A one-dimensional cluster A₂B₂ with contact forces

The real line holds two bosons A of mass 1 and two bosons B of mass 4. H = Σpᵢ²/2mᵢ + Σgᵢⱼδ(xᵢ − xⱼ) over six pairs (ħ = 1), where g(AA) = 1, g(AB) = −3 and g(BB) = −1. Is A₂B₂ stable, and where is the bottom E of its spectrum?

Decimal bounds, including those on the margin of stability, are rounded outwards (lower ones down, upper ones up). Percentages come from the printed bounds.

A pair of reduced mass μ has the cusp exp(−κ|x|), with κ = −μg: κ(AA) = −1 × 1/2 = −1/2, κ(AB) = 3 × 4/5 = 12/5 and κ(BB) = 1 × 2 = 2. So AB is bound at −½ × 12/5 × 3 = −18/5 and B₂ is bound at −½ × 2 × 1 = −1.

Hall–Post: the internal kinetic energy is the sum of the pairs' relative ones with weights (mᵢ + mⱼ)/10, and each weight divides that pair's energy. Dropping the AA repulsion leaves E ≥ −4 × (18/5)/(1/2) − 1/(4/5) = −601/20 = −30.0500.

Barta: E is at least the least Hψ/ψ of any positive ψ. The product ψ of the six cusps cancels every δ, and decays in each gap at the rate a = Σκ of the pairs spanning it. With vᵢ = −∂ᵢ ln ψ/mᵢ, the four orderings up to reflection have
ordering | a | v | Hψ/ψ = −Σ½mv² | probability
AABB | 43/10, 48/5, 34/5 | −43/10, −53/10, 7/10, 17/10 | −1849/200 − 2809/200 − 49/50 − 289/50 = −601/20 | 0.2375
ABAB | 43/10, 63/10, 34/5 | −43/10, −1/2, −1/2, 17/10 | −1849/200 − 1/2 − 1/8 − 289/50 = −313/20 | 0.3619
ABBA | 43/10, 63/10, 43/10 | −43/10, −1/2, 1/2, 43/10 | −1849/200 − 1/2 − 1/2 − 1849/200 = −1949/100 | 0.2862
BAAB | 34/5, 63/10, 34/5 | −17/10, 1/2, −1/2, 17/10 | −289/50 − 1/8 − 1/8 − 289/50 = −1181/100 | 0.1144
The least value, in AABB, proves E ≥ −601/20 = −30.0500. The probabilities go as 1/Πa, halved for ABBA and BAAB with no separate mirror image, and averaging with their unrounded values gives E ≤ −19.7294.

The v need not be a gradient. Squaring ∂ᵢ + mᵢvᵢ proves E ≥ −max Σ½mv² whenever the separation speeds of two neighbours, before and after their exchange, add up to at least −2g: −2 for AA, 6 for AB and 2 for BB. The optimum rounds to this, with v reversed and negated in mirror images.
ordering | v | Σ½mv²
AABB | −3.43, −4.43, 0.48, 1.48 | 20.5365
ABAB | −4.3, −1.05, 0.04, 2.12 | 20.4396
ABBA | −4.42, −0.5, 0.5, 4.42 | 20.5364
BAAB | −2.25, 0.5, −0.5, 2.25 | 20.5
In AABB, for instance, AA has 2 × (−1) = −2, AB has 4.91 + 1.09 = 6 with ABAB and BB has 2 × 1 = 2. Hence E ≥ −20.5365.

For an upper bound, let the rate in a gap depend freely on the two groups that it separates: a = 4.2 for A–AB₂, 7.4 for B–A₂B, 8.8 for A₂–B₂ and 7.2 for AB–AB.
ordering | probability, rounded to sum to 1 | v | Σ½mv² | contacts Σga
AABB | 0.2743 | −4.2, −4.6, 0.35, 1.85 | 26.49 | 4.2 − 26.4 − 7.4 = −29.6
ABAB | 0.3353 | −4.2, −0.75, −0.2, 1.85 | 16.81 | −12.6 − 21.6 − 22.2 = −56.4
ABBA | 0.2953 | −4.2, −0.75, 0.75, 4.2 | 19.89 | −12.6 − 7.2 − 12.6 = −32.4
BAAB | 0.0951 | −1.85, 0.2, −0.2, 1.85 | 13.73 | −22.2 + 7.2 − 22.2 = −37.2
The unrounded entries give E ≤ −20.0527, and sums of 3, 8 and 24 such functions, with identical particles told apart and then symmetrized, give −20.1143, −20.1907 and −20.2161 (0.74 s).

Against E ≤ −20.2161, relative gaps are 49% for Hall–Post, 49% for Barta and 1.4% for the unrounded v, whose bound is −20.5043 (7 ms). Dropping the AA repulsion lowers that to −22.423. Uncertified, the optimum's multipliers (and the trial state) give probability 0.304 (0.333) to ABAB, 0.331 (0.295) to AABB and 0.292 (0.288) to ABBA, the trial state's three likeliest orderings, while ⟨δ⟩ is 1.75 (1.80) for AA, 3.24 (3.18) for AB and 3.83 (4.04) for BB.

The same bound on the fragments gives thresholds of at least −11.3169 for A + AB₂, −36/5 for AB + AB, at least −6.2500 for B + A₂B and −1 for A₂ + B₂. So A₂B₂ is stable, by at least 8.8992, or about 44% of |E|.